Extinction rate of a population with one-way infection and death by crowding

Each site of an infinite chain is empty (0) or holds a particle (1). Strings of adjacent sites change as follows:
1 → 0 at rate 1
10 → 11 at rate 0.5
111 → 101 at rate 2
Bound the gap α above the empty state: the supremum of the rates at which the mean particle number decays exponentially from every finite start.

Bounds are rounded outwards (lower ones down, upper ones up). Percentages come from the printed bounds.

Let [w] count the occurrences of a pattern w, with * for any site, and let a prime denote the expected rate of change. Empty sites can be eliminated, as in [10] = [1] − [11]. Then
[1]′ = −0.5[1] − 0.5[11] − 2[111]
[11]′ = 0.5[1] − 2.5[11] + 0.5[1*1] − 4.5[111]
[1*1]′ = 0.5[11] − 2[1*1] − 0.5[111] + 0.5[1**1] − 0.5[11*1] − 4[1111]

Lower bounds. These equations need not close. It is enough to find a combination F, at least a multiple of the particle number, with F′ ≤ −γF in every finite configuration; then α ≥ γ.
- F = [1] has F′ = −0.5[1] − 0.5[11] − 2[111]. On the configurations 1, 11, 101, 111, 1001, 1011, 1101, 1111, −F′/F is 0.50, 0.75, 0.50, 1.50, 0.50, 0.67, 0.67, 1.88. In general −F′ − 0.5F = 0.5[11] + 2[111] ≥ 0, so α ≥ 0.5.
- F = 15[1] − 4[11] = 11[1] + 4[01] has F′ = −9.5[1] + 2.5[11] − 2[1*1] − 12[111]. On the configurations 1, 11, 101, 111, 1001, 1011, 1101, 1111, −F′/F is 0.63, 0.63, 0.70, 1.01, 0.63, 0.68, 0.68, 1.22. In general −F′ − 0.63F = 0.05[1] + 0.02[11] + 2[101] + 14[111] ≥ 0, so α ≥ 0.63.
- F = 10[1] − 3[11] − [1*1] = 6[1] + 3[01] + [001] + [011] has F′ = −6.5[1] + 2[11] + 0.5[1*1] − 6[111] − 0.5[1**1] + 0.5[11*1] + 4[1111]. On the configurations 1, 11, 101, 111, 1001, 1011, 1101, 1111, −F′/F is 0.65, 0.65, 0.66, 0.91, 0.68, 0.67, 0.65, 0.93. In general −F′ − 0.64F = 0.06[1] + 0.18[101] + 2.1[111] + 0.04[0010] + 4[0111] + 0.5[1001] + 0.46[1011] ≥ 0, so α ≥ 0.64.

Upper bounds. Ending the process once its particles span more than 3 sites only speeds the decay. The shapes 1, 11, 101, 111 then have the generator G = [[−1.5,0.5,0,0], [2,−2.5,0,0.5], [2,0,−3,0.5], [0,2,3,−5.5]]. The vector f = (21, 32, 25, 29) has −Gf = (15.5, 23.5, 18.5, 20.5) ≤ 0.740f, so α ≤ 0.740. Widths 2, 4, 6, 9, 12 with f optimized give 0.882, 0.691, 0.6701, 0.66745, 0.667345 (the last in 4 s).

An F with F′ ≥ −γF likewise gives α ≤ γ. Linear programs over the patterns up to each length, verified in integers, give:
length | α ≥ | α ≤ | seconds
1 | 0.500 | 3.00 | 0.2
2 | 0.633 | 0.911 | 0.2
3 | 0.652 | 0.735 | 0.2
4 | 0.66645 | 0.685 | 0.2
5 | 0.667270 | 0.6723 | 0.3
6 | 0.667330 | 0.6689 | 0.7
8 | 0.667330 | 0.66750 | 16

So 0.667330 ≤ α ≤ 0.667345, a width of 0.0022% of the upper bound. Counts of single sites reach 75% of the upper bound.